Ground-state bootstrap of a soft mode with three components

On the whole of ℝ³, with ħ = 1, H = ½(p_x² + p_y² + p_z²) + V and
  V = 0.25(x² + y² + z²) − 0.1(x² + y² + z²)² + 0.1(x² + y² + z²)³.
Bound the ground energy E₀ on both sides.

Bounds, including derived ones, are rounded outwards (lower ones down, upper ones up). Widths, growth factors and percentages come from the printed numbers, and keep two significant digits.

Expanded, V = 0.1x⁶ + 0.3x⁴y² + 0.3x⁴z² + 0.3x²y⁴ + 0.6x²y²z² + 0.3x²z⁴ + 0.1y⁶ + 0.3y⁴z² + 0.3y²z⁴ + 0.1z⁶ − 0.1x⁴ − 0.2x²y² − 0.2x²z² − 0.1y⁴ − 0.2y²z² − 0.1z⁴ + 0.25x² + 0.25y² + 0.25z². The ground state is invariant under z → −z, y → −y, x → −x, (y, z) → (z, y) and (x, y) → (y, x). The partial derivatives of V are
  V_x = 0.6x⁵ + 1.2x³y² + 1.2x³z² + 0.6xy⁴ + 1.2xy²z² + 0.6xz⁴ − 0.4x³ − 0.4xy² − 0.4xz² + 0.5x
  V_y = 0.6x⁴y + 1.2x²y³ + 1.2x²yz² + 0.6y⁵ + 1.2y³z² + 0.6yz⁴ − 0.4x²y − 0.4y³ − 0.4yz² + 0.5y
  V_z = 0.6x⁴z + 1.2x²y²z + 1.2x²z³ + 0.6y⁴z + 1.2y²z³ + 0.6z⁵ − 0.4x²z − 0.4y²z − 0.4z³ + 0.5z
Stationarity, ⟨[H, O]⟩ = 0, gives
  O = xp_x: ⟨p_x²⟩ = 0.6⟨x⁶⟩ + 1.2⟨x⁴y²⟩ + 1.2⟨x⁴z²⟩ + 0.6⟨x²y⁴⟩ + 1.2⟨x²y²z²⟩ + 0.6⟨x²z⁴⟩ − 0.4⟨x⁴⟩ − 0.4⟨x²y²⟩ − 0.4⟨x²z²⟩ + 0.5⟨x²⟩
So E₀ = ⟨ε⟩, with ε = 0.4x⁶ + 1.2x⁴y² + 1.2x⁴z² + 1.2x²y⁴ + 2.4x²y²z² + 1.2x²z⁴ + 0.4y⁶ + 1.2y⁴z² + 1.2y²z⁴ + 0.4z⁶ − 0.3x⁴ − 0.6x²y² − 0.6x²z² − 0.3y⁴ − 0.6y²z² − 0.3z⁴ + 0.5x² + 0.5y² + 0.5z².

Every state has ⟨O†O⟩ ≥ 0, and the ground state also has ⟨O†[H, O]⟩ ≥ 0, as O cannot lower its energy. For O = ∂_x + W, with a polynomial W, these are ⟨P⟩ ≥ 0 and ⟨N⟩ ≥ 0, where
  P = xV_x + W² − W_x, N = ½V_xx − 2WV_x + 0.5|∇W|², and likewise in the other variables.

From below:
  O = ∂_x + 0.98x + 0.2x³ + 0.2xy² + 0.2xz²: P₁ = 0.64x⁶ + 1.28x⁴y² + 1.28x⁴z² + 0.64x²y⁴ + 1.28x²y²z² + 0.64x²z⁴ − 0.008x⁴ − 0.008x²y² − 0.008x²z² + 0.8604x² − 0.2y² − 0.2z² − 0.98
  O = ∂_y + 0.98y + 0.2x²y + 0.2y³ + 0.2yz²: P₂ = 0.64x⁴y² + 1.28x²y⁴ + 1.28x²y²z² + 0.64y⁶ + 1.28y⁴z² + 0.64y²z⁴ − 0.008x²y² − 0.008y⁴ − 0.008y²z² − 0.2x² + 0.8604y² − 0.2z² − 0.98
  O = ∂_z + 0.98z + 0.2x²z + 0.2y²z + 0.2z³: P₃ = 0.64x⁴z² + 1.28x²y²z² + 1.28x²z⁴ + 0.64y⁴z² + 1.28y²z⁴ + 0.64z⁶ − 0.008x²z² − 0.008y²z² − 0.008z⁴ − 0.2x² − 0.2y² + 0.8604z² − 0.98
  ε − 0.5P₁ − 0.5P₂ − 0.5P₃ = 0.08x⁶ + 0.24x⁴y² + 0.24x⁴z² + 0.24x²y⁴ + 0.48x²y²z² + 0.24x²z⁴ + 0.08y⁶ + 0.24y⁴z² + 0.24y²z⁴ + 0.08z⁶ − 0.296x⁴ − 0.592x²y² − 0.592x²z² − 0.296y⁴ − 0.592y²z² − 0.296z⁴ + 0.2698x² + 0.2698y² + 0.2698z² + 1.47
This equals 1.46 + Σ vᵀGv, where the positive pivots of G's Gaussian elimination show that it is a sum of squares:
  v = (z², y², x², 1), G = [0.0026, 0.0024, 0.0024, −0.0046; 0.0024, 0.0026, 0.0024, −0.0046; 0.0024, 0.0024, 0.0026, −0.0046; −0.0046, −0.0046, −0.0046, 0.01], pivots ≈ 0.0026, 3.8×10⁻⁴, 3.0×10⁻⁴, 0.0014
  v = (xz², xy², x³, x), G = [0.08056, 0.08, 0.079715, −0.1492; 0.08, 0.08056, 0.079715, −0.1492; 0.079715, 0.079715, 0.08, −0.1493; −0.1492, −0.1492, −0.1493, 0.279], pivots ≈ 0.081, 0.0011, 8.5×10⁻⁴, 1.5×10⁻⁴
  v = (yz², y³, x²y, y), G = [0.08056, 0.079715, 0.08, −0.1492; 0.079715, 0.08, 0.07972, −0.1493; 0.08, 0.07972, 0.08057, −0.1492; −0.1492, −0.1493, −0.1492, 0.279], pivots ≈ 0.081, 0.0011, 8.5×10⁻⁴, 1.5×10⁻⁴
  v = (z³, y²z, x²z, z), G = [0.08, 0.07972, 0.07972, −0.1493; 0.07972, 0.08057, 0.08, −0.1492; 0.07972, 0.08, 0.08057, −0.1492; −0.1493, −0.1492, −0.1492, 0.279], pivots ≈ 0.080, 0.0011, 8.5×10⁻⁴, 1.6×10⁻⁴
Hence E₀ ≥ 1.46.

From above:
  O = ∂_x + 1.9x: N₄ = −2.28x⁶ − 4.56x⁴y² − 4.56x⁴z² − 2.28x²y⁴ − 4.56x²y²z² − 2.28x²z⁴ + 3.02x⁴ + 3.32x²y² + 3.32x²z² + 0.3y⁴ + 0.6y²z² + 0.3z⁴ − 2.5x² − 0.2y² − 0.2z² + 2.055
  O = ∂_y + 1.9y: N₅ = −2.28x⁴y² − 4.56x²y⁴ − 4.56x²y²z² − 2.28y⁶ − 4.56y⁴z² − 2.28y²z⁴ + 0.3x⁴ + 3.32x²y² + 0.6x²z² + 3.02y⁴ + 3.32y²z² + 0.3z⁴ − 0.2x² − 2.5y² − 0.2z² + 2.055
  O = ∂_z + 1.9z: N₆ = −2.28x⁴z² − 4.56x²y²z² − 4.56x²z⁴ − 2.28y⁴z² − 4.56y²z⁴ − 2.28z⁶ + 0.3x⁴ + 0.6x²y² + 3.32x²z² + 0.3y⁴ + 3.32y²z² + 3.02z⁴ − 0.2x² − 0.2y² − 2.5z² + 2.055
  −ε − 0.3N₄ − 0.3N₅ − 0.3N₆ = 0.284x⁶ + 0.852x⁴y² + 0.852x⁴z² + 0.852x²y⁴ + 1.704x²y²z² + 0.852x²z⁴ + 0.284y⁶ + 0.852y⁴z² + 0.852y²z⁴ + 0.284z⁶ − 0.786x⁴ − 1.572x²y² − 1.572x²z² − 0.786y⁴ − 1.572y²z² − 0.786z⁴ + 0.37x² + 0.37y² + 0.37z² − 1.8495
This equals −2.13 + Σ vᵀGv:
  v = (z², y², x², 1), G = [0.1072, 0.106, 0.106, −0.16755; 0.106, 0.1072, 0.106, −0.16755; 0.106, 0.106, 0.1072, −0.16755; −0.16755, −0.16755, −0.16755, 0.2805], pivots ≈ 0.11, 0.0024, 0.0018, 0.017
  v = (xz², xy², x³, x), G = [0.2892, 0.284, 0.2814, −0.446; 0.284, 0.2892, 0.2814, −0.446; 0.2814, 0.2814, 0.284, −0.4466; −0.446, −0.446, −0.4466, 0.7051], pivots ≈ 0.29, 0.010, 0.0077, 0.0012
  v = (yz², y³, x²y, y), G = [0.2892, 0.2814, 0.284, −0.446; 0.2814, 0.284, 0.2814, −0.4466; 0.284, 0.2814, 0.2892, −0.446; −0.446, −0.4466, −0.446, 0.7051], pivots ≈ 0.29, 0.010, 0.0078, 0.0012
  v = (z³, y²z, x²z, z), G = [0.284, 0.2814, 0.2814, −0.4466; 0.2814, 0.2892, 0.284, −0.446; 0.2814, 0.284, 0.2892, −0.446; −0.4466, −0.446, −0.446, 0.7051], pivots ≈ 0.28, 0.010, 0.0078, 0.0012
Hence E₀ ≤ 2.13.

Give weight 1 to x, y and z and weight 3 to each momentum. Both conditions, for all O up to a total weight, and stationarity, for products of two such O, form a semidefinite program in the moments. Its least and greatest ⟨H⟩ bound E₀, and its duals are checked exactly. The width between the bounds is relative to the zero-point energy, E₀ − min V ≈ 1.54.

constraints | free moments | lower | upper | width | seconds
⟨V⟩ with position moments only | 6 | −0.0001 | none | — | 0.04
weight 3, without ⟨O†[H, O]⟩ ≥ 0 | 6 | 1.465 | none | — | 0.08
weight 3 (23 operators) | 8 | 1.465 | 1.92 | 0.30 | 0.09
weight 4 (47 operators) | 16 | 1.516 | 1.566 | 0.032 | 0.2
weight 5 (86 operators) | 26 | 1.5425 | 1.5459 | 0.0022 | 0.5
weight 6 (150 operators) | 40 | 1.543983 | 1.544129 | 9.5×10⁻⁵ | 1
weight 7 (249 operators) | 61 | 1.54402947 | 1.54402968 | 1.4×10⁻⁷ | 3

Trial states give E₀ ≤ 1.564 (Hartree product) and E₀ ≤ 1.54402962 (24 oscillator states a variable). The bootstrap's upper bound passes the first at weight 5.

With constraints left out at weight 5, each bound's distance from the opposite end of the best interval, [1.54402947, 1.54402962], grows by the factor in brackets:

restriction | lower | upper
momenta appear in no product | 1.5356 (×5.5) | 1.92 (×200)
no O above weight 3 mixes variables | 1.507 (×24) | 1.81 (×140)
⟨O†O⟩ only without momenta | 0.97 (×380) | 1.68 (×73)
⟨O†[H, O]⟩ ≥ 0 only to weight 4, stationarity kept | 1.5425 (×1.0) | 1.558 (×7.5)
⟨O†O⟩ only to weight 4 | 1.519 (×16) | 1.565 (×11)

The same constraints bound other means. The further columns are uncertified.

mean of | certified at weight 5 | a loose optimum at weight 3, without ⟨O†[H, O]⟩ ≥ 0 | Hartree product state
x² | [0.3625, 0.3646] | 0.3707 | 0.35
x²y² | [0.11993, 0.12077] | 0.14 | 0.12
x⁴ | [0.3599, 0.3623] | 0.4122 | 0.34
p_x² | [0.7103, 0.7122] | 0.67 | 0.72

The loose optimum has ⟨x⁴⟩/⟨x²⟩² = 3.00, while the true ratio is in [2.707, 2.758]. The variance of x is at least 0.362, so the dipole sum rule makes its polarizability at least 4 × 0.362² ≥ 0.524. A Gaussian with variances 0.34, 0.34 and 0.34 gives E₀ ≤ 1.5973, above the best upper bound by 3.5% of the zero-point energy.